Boundary terms in a cluster bound for the Hubbard model with exchange on a chain with four-rings and three sites per cell at n = 1/3

Spin-½ electrons move on an infinite one-dimensional lattice with sites A, B and C in each cell. Each cell's bonds, with the far end's cell offset in brackets, are of four types:
  α: A–C
  β: B–C
  γ: A–A(1)
  δ: C–C(1)
Coordination numbers are 3 for A, 1 for B, and 4 for C.

  H = Σ_bonds [−t T_ij + J S_i·S_j] + Σ_sites U d_i,

with T_ij = Σ_σ (c†_iσ c_jσ + h.c.), n_i = n_i↑ + n_i↓, d_i = n_i↑ n_i↓ and S_i the spin at i. Here t = 1, J = −0.4 and U = 3. There are n = 1/3 electrons per site, or 1 per cell, and e is the ground-state energy per site.

Take the clusters I = A0 B0 C0 C1 and II = A0 A1 C1 A2, with sites numbered 1 to 4 in that order. Sites are named by position, so B1 is site B of cell 1. Which equalities between the means of equivalent operators raise their lower bound on e most, starting from equal weights?

Bounds are rounded outwards (lower ones down, upper ones up). Gaps and percentages come from the printed numbers.

Averaging a ground state over the lattice's symmetries keeps its energy and gives equivalent terms equal means. So if a cluster operator h has the same total coefficient, for each type of term, as one cell of H − μ Σ n_i, then 3e − μ = ⟨h⟩, which is at least the lowest level λ of h over all sectors of particle number and Sᶻ. Each bound has its own best μ, and a cluster's means refer to a mixture of the lowest states of h with the right density. Cluster I has the bonds α 13, β 23, δ 34. Cluster II has the bonds α 23, γ 12 24. Equal weights on all their symmetric copies give
  h on I = −(2/3) T_13 − (T_23 + T_34) + 1.2(d_1 + d_3 + d_4) + 3 d_2 − (4/15) S_1·S_3 − 0.4(S_2·S_3 + S_3·S_4) − μ[0.4(n_1 + n_3 + n_4) + n_2],
  h on II = −(1/3) T_23 − 0.5(T_12 + T_24) + 0.6(d_1 + d_2 + d_3 + d_4) − (2/15) S_2·S_3 − 0.2(S_1·S_2 + S_2·S_4) − μ[0.2(n_1 + n_2 + n_3 + n_4)],
and, adding the two λ, e ≥ −1.0515 at μ ≈ −2.18. The largest sector has 36 states. Some of the means that should agree are (uncertified)
  d_1 in I 0.005, d_1 in II 0.028, d_2 in II 0.174;
  d_3 in I 0.068, d_4 in I 0.017, d_3 in II 0.007;
  T_13 in I 0.723, T_23 in II 0.919;
  S_1·S_3 in I −0.046, S_2·S_3 in II −0.085;
  n_1 in I 0.200, n_1 in II 0.440, n_2 in II 0.875;
  n_3 in I 0.674, n_4 in I 0.373, n_3 in II 0.246.

Upper bounds come from trial states. Uncorrelated sites, filled at random so as to minimize just the on-site terms, have energy 0. A Hartree–Fock state in a doubled cell (local spins up to 0.05, hardly any net spin) gives e ≤ −0.7126. Matrix-product states of bond dimension 16, 40 and 100 give e ≤ −0.7324, −0.7390 and −0.7403. A gap is the distance from a lower bound to −0.7403, relative to the energy 0.7403 gained over the uncorrelated sites.

If operators F and G are equivalent in the lattice, a multiple of F − G may be added to h, and the best one forces ⟨F⟩ = ⟨G⟩. Below, operators are averaged over the permutations generated by (1 4) in II. We write X_ij = Σ_σ (c†_iσ c_jσ + h.c.) n_i,−σ and Y_ij = Σ_σ (c†_iσ c_jσ + h.c.)(n_i,−σ − n_j,−σ)². For the five types of operator whose means disagree most, among simple ones on up to three orbitals, imposing just the most violated relation gives
  n_2 in II − n_1 in I, with mean 0.675: e ≥ −1.0084;
  n_3 in I − n_3 in II, with mean 0.428: e ≥ −1.0208;
  X_23 in II − X_13 in I, with mean 0.352: e ≥ −1.0298;
  X_21 in II − X_12 in II, with mean 0.321: e ≥ −1.0247;
  Y_23 in II − Y_13 in I, with mean 0.248: e ≥ −1.0454.
Each step below makes such trials and keeps the best, reoptimizing all coefficients. An arrow is a translation, and ~ another symmetry.
step | F | G | their sites | ⟨F⟩, ⟨G⟩ before | both after | lower bound | its rise as a share of the starting gap
1 | n_2 in II | n_1 in I | A1 → A0 | 0.875, 0.200 | 0.413 | −1.0084 | 14%
2 | n_3 in I | n_3 in II | C0 → C1 | 0.822, 0.107 | 0.581 | −0.9619 | 15%
3 | n_3 in II | n_4 in I | C1 → C1 | 0.581, 0.362 | 0.512 | −0.9507 | 3.6%
4 | X_21 in II | X_12 in II | A1 A0 ~ A0 A1 | 0.147, 0.080 | 0.119 | −0.9464 | 1.4%
5 | X_34 in I | X_43 in I | C0 C1 ~ C1 C0 | 0.210, 0.166 | 0.196 | −0.9447 | 0.5%
6 | X_41 in I | X_31 in II | C1 A0 → C1 A0 | 0.216, 0.152 | 0.197 | −0.9429 | 0.6%
7 | Y_23 in II | Y_13 in I | A1 C1 → A0 C0 | 0.360, 0.315 | 0.338 | −0.9423 | 0.2%
8 | n_1 in I | n_1 in II | A0 → A0 | 0.422, 0.390 | 0.414 | −0.9420 | 0.1%
9 | X_13 in II | X_14 in I | A0 C1 → A0 C1 | 0.165, 0.146 | 0.157 | −0.9416 | 0.1%

Steps 4, 5, 6, 7 and 9 bring in operators that h did not contain. Rounded to three decimals, the final certificate, at μ = −2.193, adds to h
  0.521(n_2 in II − n_1 in I) + 0.509(n_3 in I − n_3 in II) + 0.268(n_3 in II − n_4 in I) + 0.311(X_21 in II − X_12 in II) + 0.329(X_34 in I − X_43 in I) + 0.172(X_41 in I − X_31 in II) + 0.053(Y_23 in II − Y_13 in I) + 0.109(n_1 in I − n_1 in II) + 0.11(X_13 in II − X_14 in I).
With 0, 1, 2, … electrons the lowest levels are about 0.00, −0.439, −0.440, 0.22, 1.58, 3.59, 6.33, 10.33, 15.91 on I; 0.00, −0.192, −0.192, 0.09, 0.59, 1.38, 2.23, 4.16, 6.25 on II. The proved minima give e ≥ [−0.4397 − 0.1925 − 2.193]/3 ≥ −0.9418. A separate certificate, not shown, has less rounded coefficients, and its own minima over all particle numbers give −0.9416.

Optimizing the weights of H's terms imposes 10 relations and gives −0.9415. Whole families, with P_ij = c†_i↑ c†_i↓ c_j↓ c_j↑ + h.c., add to that:
family | more relations | lower bound | share of that gap closed
+ the families on up to two orbitals together | 22 | −0.9413 | 0.1%
The families n_i n_j, Y_ij, S_i·S_j, X_ij, T_ij, P_ij, n_i d_j and d_i d_j, with 22 relations in all, gain next to nothing alone and have no row. The last row took 0.1 s from a warm start, and the nine chosen relations reach 99.7% of its gain over their starting point.

The gap 0.2010 of the best bound splits among the terms of H by the difference of their uncertified means:
term | coefficient per site | mean in the bound | in the best trial state | part of the gap
d_i on A | 1 | 0.0229 | 0.0155 | −0.007
d_i on C | 1 | 0.0366 | 0.0320 | −0.005
T_ij on α bonds | −1/3 | 0.8833 | 0.8133 | 0.023
T_ij on β bonds | −1/3 | 0.4081 | 0.4916 | −0.028
T_ij on γ bonds | −1/3 | 0.8058 | 0.5087 | 0.099
S_i·S_j on γ bonds | −2/15 | −0.0627 | −0.0186 | −0.006
T_ij on δ bonds | −1/3 | 1.0043 | 0.6135 | 0.130
S_i·S_j on δ bonds | −2/15 | −0.0853 | −0.0368 | −0.006
Three smaller terms, not listed, make up 0.0005.

Result: −0.9413 ≤ e ≤ −0.7403, a gap of 27%. The lower bound comes from adding the families on up to two orbitals together, by a separate certificate that is not shown. The best mean-field energy found, −0.7126, is too high by 0.0277 to 0.2287.